Smearing bounds for an electron gas in three bands

Point charges Z fill space on a rigid background of charge density −3/(4πr_s³), with Coulomb forces, in Hartree units. We bound the ground-state energy per particle, ε, at r_s = 0.2, 3, 10 and 100.

Species | Fixed share | Z | Principal masses | Statistics
A | 0.6 | 1 | 1, 1, 2 | Fermi, six flavours
B | 0.2 | 1 | 3, 3, 6 | Fermi, two flavours
C | 0.2 | 1 | 4, 4, 20 | Fermi, six flavours

Bounds are rounded outwards (lower ones down, upper ones up) unless marked ≈, and each species' trial energy is rounded up. Gaps come from the printed numbers.

Following Lieb and Narnhofer, smear each charge over a radius R, with a share Q(y) of it within yR. By Newton's theorem that lowers the repulsion, and with the self-energies Z²α/R added the electrostatic energy is positive. Here α = (1 + ∫₀¹Q²/y² dy)/2. The background costs ZβR²/(2r_s³) more, with β = ∫₀¹y² dQ. The best R = r_s∛(Zα/β) bounds the potential energy by −cZ^(5/3)/r_s, where c = (3/2)∛(α²β).

(a) The density ∝ y³(1 + y³) has Q = (3/5)y⁶ + (2/5)y⁹, so Q²/y² = (9/25)y¹⁰ + (12/25)y¹³ + (4/25)y¹⁶. Then 2α = 1 + 9/275 + 6/175 + 4/425 = 35226/32725, and β = 9/20 + 18/55 = 171/220. So ∛(α/β) = 0.8847 and c ≤ 0.9126.

(b) The density ∝ y(1 + 5y) has Q = (1/5)y⁴ + (4/5)y⁵, so Q²/y² = (1/25)y⁶ + (8/25)y⁷ + (16/25)y⁸. Then 2α = 1 + 1/175 + 1/25 + 16/225 = 1759/1575, and β = 2/15 + 4/7 = 74/105. So ∛(α/β) = 0.9253 and c ≤ 0.9052.

(c) The density ∝ y(1 − y⁵) has Q = (9/5)y⁴ − (4/5)y⁹, so Q²/y² = (81/25)y⁶ − (72/25)y¹¹ + (16/25)y¹⁶. Then 2α = 1 + 81/175 − 6/25 + 16/425 = 150/119, and β = 6/5 − 36/55 = 6/11. So ∛(α/β) = 1.049 and c ≤ 0.9010.

The uniform ball has α = β = 3/5 and c = 9/10, the best of these. Ideal Fermi seas, with the masses' geometric mean, bound the kinetic energy by (0.6 × 0.29993 + 0.2 × 0.099977 + 0.2 × 0.026560)/r_s² ≈ 0.20527/r_s². From above, fermions take the best of a Fermi sea, a polarized one and a polarized determinant of Gaussians on a bcc lattice. The species are either mixed but independent, or apart in neutral domains, and the table has each one's energy per particle.

r_s | 0.2 | 3 | 10 | 100
ε ≥, (a) | 0.568 | −0.2814 | −0.08921 | −0.009106
ε ≥, (b) | 0.605 | −0.2790 | −0.08847 | −0.009032
ε ≥, (c) | 0.626 | −0.2776 | −0.08805 | −0.008990
ε ≥, uniform balls | 0.631 | −0.2772 | −0.08795 | −0.008980
A mixed | 6.173 (sea) | −0.0550 (sea) | −0.04218 (crystal) | −0.006495 (crystal)
B mixed | 1.174 (sea) | −0.1067 (crystal) | −0.04121 (crystal) | −0.004884 (crystal)
C mixed | −0.215 (sea) | −0.1193 (crystal) | −0.04331 (crystal) | −0.004952 (crystal)
ε ≤, mixed | 3.896 | −0.0782 | −0.04221 | −0.005864
A apart | 8.969 (sea) | −0.0579 (sea) | −0.04658 (crystal) | −0.007588 (crystal)
B apart | 5.042 (sea) | −0.1477 (crystal) | −0.06455 (crystal) | −0.008168 (crystal)
C apart | 0.439 (sea) | −0.1757 (crystal) | −0.06921 (crystal) | −0.008316 (crystal)
ε ≤, apart | 6.478 | −0.0994 | −0.05470 | −0.007849
best gap/(0.9/r_s) | 73% | 59% | 37% | 13%